Ground-state energy of a 3:2 mixture of point ions with Z = 1 and 8 in 2 dimensions

Classical point ions of the species P and Q, with charges Z = 1 and 8, fill a plane in the proportions 3:2. The pair energy is Z_i Z_j/r. A rigid background of charge density −1 neutralizes them, so a formula unit takes the area 19. Bound E₀, the infimum of the energy per formula unit P₃Q₂ over all periodic arrangements, with any cell.

Bounds are rounded outwards (lower ones down, upper ones up). Gaps and other differences come from the printed bounds.

Write 1/r = ∫ exp(−τr²) dτ/√(πτ). Each Gaussian is nonnegative and so is its transform, so it contributes at least the larger of 0 and ½[19π/τ − 131], from the mean density and ΣZ² = 131, before the background removes the first term. They cross at τ = (19/131)π. Integrating gives Onsager's smearing bound, E₀ ≥ −2 × 131 × √(19/131) ≥ −99.78.

Neutral crystals can coexist as thick slabs, and their energies add. The table gives Ewald energies per particle. It has the pure crystals and the best compounds tried (overall or for this composition), whose free parameters are tuned within a range.
formula | structure type | if unmixed | change | value, at most
P | triangular | – | – | −1.96051
Q | triangular | – | – | −44.36140
PQ | checkerboard | −23.16096 | −0.12 | −23.28049
PQ₂ | snub square | −30.22777 | −0.082 | −30.30961
P₂Q | double rows (b/a = 2.2) | −16.09414 | −0.13 | −16.22034
P₂Q | centred honeycomb | −16.09414 | −0.12 | −16.21114
P₄Q | squares in squares | −10.44069 | −0.11 | −10.55333
P₆Q | triangles in triangles | −8.01778 | −0.11 | −8.13177
The lowest combination with the right composition is PQ + P₂Q, with E ≤ −95.2220. Here PQ is p4mm with a = 3.000, P at (0, 0), Q at (1/2, 1/2). Here P₂Q is c2mm with a = 3.019 and b/a = 2.195, P at (0, 0.294), Q at (0, 0).

More generally, replace each pair energy by a smooth h_ij(r) that is no larger. If the matrix of Fourier transforms ĥ_ij(k) is positive semidefinite, the sum of h over all pairs and self-pairs is a sum of squares over k, so keeping k = 0 alone gives E₀ ≥ [Σ n_i n_j ∫(h_ij − v_ij)/19 − Σ n_i h_ii(0)]/2, where n = 3, 2 and v_ij is the true pair energy. A semidefinite program takes h_ij as a Gaussian-smoothed pair energy plus a polynomial in r² times a Gaussian, and interval arithmetic verifies it. Its dual is the relaxed optimum, a set of neighbour shells (uncertified, and counted only above 0.02 neighbours) that no crystal need have. The table has the nearest shell of each kind of pair. Gaps are relative to the size of the upper bound.
method | P around P | Q around P | Q around Q | lower bound | gap | seconds (per Gaussian width)
Gaussians | – | – | – | −99.78 | 4.8% | –
degree 3 | 3.56 at 1.24 | 2.44 at 2.12 | 20.6 at 3.58 | −95.534 | 0.33% | 0.4
degree 7 | 0.73 at 1.29 | 3.49 at 2.08 | 3.95 at 3.08 | −95.3040 | 0.086% | 0.6
degree 15 | 0.5 at 1.27 | 3.54 at 2.07 | 3.61 at 3.07 | −95.2891 | 0.070% | 1.1
degree 25 | 0.5 at 1.27 | 3.55 at 2.07 | 3.6 at 3.06 | −95.2888 | 0.070% | 1.8
So −95.2888 ≤ E₀ ≤ −95.2220. For comparison, PQ has 4 P around P at 3.00, 4 Q around P at 2.12 and 4 Q around Q at 3.00; P₂Q has 2 P around P at 1.62, 1 Q around P at 1.95 and 2 Q around Q at 3.02.

Do the species mix? For one species with Z = 1 at density 1, the same method proves an energy ε of at least −1.9605158 per particle. By scaling, a fully separated state, whatever its crystals, has E ≥ Σ n Z^(3/2) ε ≥ −94.6044, and the pure crystals above give E ≤ −94.6043. The combination above is lower, so mixing saves between 0.6176 and 0.6845 per formula unit.